One qubit and two modes with longitudinal and quadrature coupling

With Pauli matrices X, Y, Z and untruncated oscillators a and b, in units of a's quantum,
H = 0.25Z + a†a + b†b + 0.4Z(a + a†) + [iYb† + h.c.].
Bound the ground energy E from below, by sums of squares and by constraints on the ground state's moments.

Bounds are rounded outwards (lower ones down, upper ones up). Gaps and percentages come from the printed numbers, unless stated otherwise.

H is real and commutes with Z(−1)^(b†b). A Ritz state with up to 12 quanta gives E ≤ −1.1061683, which is S ≈ 0.856 below the uncoupled level at −0.250. Dropping the squares A†A with A = 0.4Z + a and A†A with A = iY + b leaves −1.16 + 0.25Z, so E ≥ −1.4100, a gap of 0.35 S.

Any other squares A†A may be dropped too, if what remains acts on the qubit alone. Letting A combine a, a†, b, b† and qubit operators of the same symmetry gives −1.2761, closing 44% of that gap. Further terms in A, the best pair first, with the runners-up in brackets:
Xb and Xb†: −1.1773, 77% closed (in their place, the pair with Xa would reach about −1.1773 and that with iYb −1.2212).
iYb and iYb†: −1.1303, 92% closed (in their place, the pair with Zb would reach about −1.1386 and that with Za −1.1761).

Pruned and rounded, such a certificate is H = R + Σ Qᵢⱼvᵢ†vⱼ, with Q positive semidefinite and given by its lower triangle:
v = (1, Z, a, a†, Xb, Xb†, iYb, iYb†),
Q = [0.091; 0.146, 0.971; −0.01, 0.268, 0.978; 0.01, 0.132, 0, 0.022; −0.169, −0.808, −0.016, −0.112, 0.741; −0.015, 0.107, 0.112, 0.016, −0.055, 0.031; −0.099, 0.097, 0.016, 0.034, −0.021, 0.056, 0.209; −0.014, 0.087, 0.034, 0.016, −0.056, 0.021, 0.055, 0.019].
Expanding reproduces H's terms with oscillators, for example:
Za: 0.268 + 0.132 = 0.4
iYb: −0.099 + 0.014 − 0.808 − 0.107 = −1
a†a: 0.978 + 0.022 = 1
b†b: 0.741 + 0.031 + 0.209 + 0.019 = 1
a: −0.01 + 0.01 = 0
Xb: −0.169 − 0.015 + 0.097 + 0.087 = 0
b²: −0.055 + 0.055 = 0
Xab: 0.112 − 0.112 = 0
Xb†a: −0.016 + 0.016 = 0
iYab: −0.034 + 0.034 = 0
What remains is R = −1.134, so E ≥ −1.134. This short version closes 91% of the first gap.

Allowing every A that is linear in the oscillators is the same as minimizing ⟨H⟩ over moments of degree 2 with all ⟨A†A⟩ ≥ 0, and gives −1.1300. An eigenstate also has ⟨[H, O]⟩ = 0, which that optimum violates. For example, with shares from unrounded bounds:
[H, iYb] = 1 + 0.5Xb − iYb + 0.8(Xab + Xa†b) has the mean −0.078. Imposed alone, it closes 20% of what is left.
[H, Xb] = Z − Xb + 0.5iYb + 0.8i(Yab + Ya†b) − 2(Zb² − Zb†b) has the mean −0.055. Imposed alone, it closes under 1% of what is left.
[H, Za] = −0.4 − Za + 2(Xab − Xb†a) has the mean 0.014. Imposed alone, it closes under 1% of what is left.
A ground state has ⟨O†[H, O]⟩ ≥ 0 as well, since O cannot lower its energy. The cases that limit the fourth moments are
O = a²: ⟨0.8Za†²a + 2a†²a²⟩ ≤ 0.
O = ab: ⟨iYa†b†a + 0.4Za†b†b + 2a†b†ab⟩ ≤ 0.
O = b²: ⟨2iYb†²b + 2b†²b²⟩ ≤ 0.

In the table O runs over the products whose commutator fits the degree, and ⟨Oᵢ†[H, Oⱼ]⟩ is a positive matrix.
constraints | moments | lower bound | gap/S | time
degree 2: squares | 17 | −1.1300 | 0.028 | 10 ms
and [H, O] | 17 | −1.1203 | 0.017 | 10 ms
and O†[H, O] | 17 | −1.1203 | 0.017 | 20 ms
degree 4: squares alone | 75 | −1.1300 | 0.028 | 50 ms
and O†[H, O] for O = a², ab, b² | 75 | −1.1080 | 0.0021 | 30 ms
and [H, O] | 75 | −1.10683 | 7.7e-4 | 40 ms
and O†[H, O] | 75 | −1.1061757 | 8.6e-6 | 70 ms
Squares of degree 4 alone gain nothing, as their quartic terms cannot cancel. The solver's residuals are bounded with the ground state's ‖aᵏψ‖ ≤ 0.4ᵏ and ‖bᵏψ‖ ≤ 1, which follow from taking those powers for O. Maximizing ⟨H⟩ under the last row's constraints gives E ≤ −1.1048 with no trial state.

With ⟨H⟩ held below the Ritz bound, the sixth row encloses these moments of the equal mixture of ground states:
moment | first row's optimum (uncertified) | proved
⟨Z⟩ | −0.390 | [−0.361, −0.351]
⟨Za⟩ | −0.150 | [−0.142, −0.138]
⟨iYb⟩ | 0.885 | [0.850, 0.856]
⟨a²⟩ | 0.060 | [0.055, 0.057]
⟨a†a⟩ | 0.038 | [0.031, 0.034]
⟨b†b⟩ | 0.819 | [0.764, 0.773]